A donor near a hard surface in a strong magnetic field

A unit charge sits at the origin, and the electron is kept to −1 < z by a hard wall, with no image forces. In effective atomic units the nonrelativistic electron has H = ½(p + A)² − 500 − 1/r, with A = 500(−y, x, 0), so B = 1000, and the lowest Landau level is at 0. In the 3D continuum, enclose E, the lowest level with L_z = 0.

Bounds, including those on constants and percentages, are rounded outwards (lower ones down, upper ones up), as are the least and greatest depths. Gaps and percentages come from the printed numbers.

The Landau level n costs 1000n. Let Vₙ(z) be the attraction's element between levels 0 and n. A unit charge at the origin has V₀ = √500·g, with ζ = √500·|z| and g = √π exp(ζ²) erfc ζ. That peaks at √(500π) ≤ 39.7, where (Vₙ/V₀)² = 1/4, 9/64 and 25/256 for n = 1, 2, 3, and falls as 1/|z| − 0.001/|z|³. On n ≥ 1, a computed matrix norm gives 1/r ≤ 1.61n√B, so the attraction uses at most 1.61/√1000 ≤ 0.051 of those levels' cost. Completing the square on them puts E between the lowest levels of the 1D wells V₀ and
  W = V₀ + Y/0.949,  Y = Σ Vₙχₙ over all n ≥ 1.
Freezing z gives χₙ = Vₙ/(1000n), and Schur's test allows the smoothed χₙ = (1000n + ½p_z²)⁻¹Vₙ, taken on the whole line. The table's Y is summed from unrounded Vₙ.
z | axial attraction | V₀ | V₁ | V₂ | frozen Y | smoothed Y
0 | ∞ | 39.6 | 19.8 | 15 | 0.69 | 0.35
0.01 | 100 | 31.3 | 12.2 | 7.8 | 0.20 | 0.16
0.02 | 50.0 | 25.5 | 7.86 | 4.2 | 0.075 | 0.076
0.04 | 25.0 | 18.2 | 3.61 | 1.4 | 0.014 | 0.019
0.08 | 12.5 | 11.1 | 1.06 | 0.23 | 0.0011 | 0.0018
0.2 | 5.00 | 4.88 | 0.109 | 0.0068 | 1.2e-5 | 1.4e-5
0.8 | 1.25 | 1.25 | 0.00194 | 8.9e-6 | 3.7e-9 | 3.8e-9

The nodes of u″ = −q²u, q² = 2(depth + ε), count the levels below ε. Take ε = −9.87 with the frozen W's greatest depth in each step, and ε = −5.49 with V₀'s least. Start from u(−1) = 0, and carry q and u′/u unrounded.
z | greatest | q | final u′/u | least | q | final u′/u
−1 to −0.25 | 3.95 | 3.44i | 3.48 | 0.998 | 3.00i | 3.06
−0.25 to −0.15 | 6.42 | 2.63i | 3.10 | 3.93 | 1.77i | 2.59
−0.15 to −0.09 | 10.1 | 0.678 | 2.59 | 6.39 | 1.34 | 2.15
−0.09 to −0.06 | 13.9 | 2.84 | 2.18 | 10 | 3.00 | 1.76
−0.06 to −0.04 | 18.2 | 4.08 | 1.77 | 13.8 | 4.08 | 1.38
−0.04 to −0.02 | 25.7 | 5.63 | 1.09 | 18.1 | 5.02 | 0.850
−0.02 to −0.005 | 35.5 | 7.16 | 0.316 | 25.4 | 6.31 | 0.247
−0.005 to 0.006 | 40.4 | 7.81 | −0.357 | 34.2 | 7.58 | −0.385
0.006 to 0.02 | 34.7 | 7.05 | −1.06 | 25.4 | 6.31 | −0.949
0.02 to 0.04 | 25.7 | 5.63 | −1.73 | 18.1 | 5.02 | −1.48
0.04 to 0.06 | 18.2 | 4.08 | −2.14 | 13.8 | 4.08 | −1.87
0.06 to 0.1 | 13.9 | 2.84 | −2.70 | 9.18 | 2.72 | −2.34
0.1 to 0.15 | 9.22 | 1.14i | −3.04 | 6.39 | 1.34 | −2.76
0.15 to 0.26 | 6.42 | 2.63i | −3.41 | 3.78 | 1.85i | −3.41
Beyond 0.26 the depths 3.8 and 0 add a node if u′/u < −3.48 and −3.31. With 0 and 1 nodes, −9.87 ≤ E ≤ −5.49.

With fine steps, and χ₁ to χ_N smoothed and used in the trial f(z)(|0⟩ + Σχₙ|n⟩):
N | lower | upper | gap/binding | seconds
0 | −7.658 | −7.626 | 0.42% | 0.3
1 | −7.653 | −7.641 | 0.16% | 0.3
3 | −7.6506 | −7.6456 | 0.065% | 0.3
10 | −7.6501 | −7.6472 | 0.038% | 0.3
40 | −7.6500 | −7.6475 | 0.033% | 0.3
Relative gaps use the electron's binding energy at the best upper bound, 7.6475. The adiabatic approximation, which keeps V₀ alone, has its level between −7.6267 and −7.6260. So the fine steps account for a gap of at most 0.0092%, and that approximation misses between 0.27% and 0.32% of the binding.

The adiabatic state has ⟨V₀⟩ ≈ 10.9, ⟨z⟩ ≈ 0.0040 and √⟨z²⟩ ≈ 0.219 (uncertified), and rms distance from the axis √(2/1000) ≈ 0.0447.

Varying L_z:
L_z | lower | upper
0 | −7.6500 | −7.6475
−1 | −5.60652 | −5.60592
−2 | −4.75860 | −4.75822
−3 | −4.24982 | −4.24952
−4 | −3.89567 | −3.89541
−5 | −3.62836 | −3.62813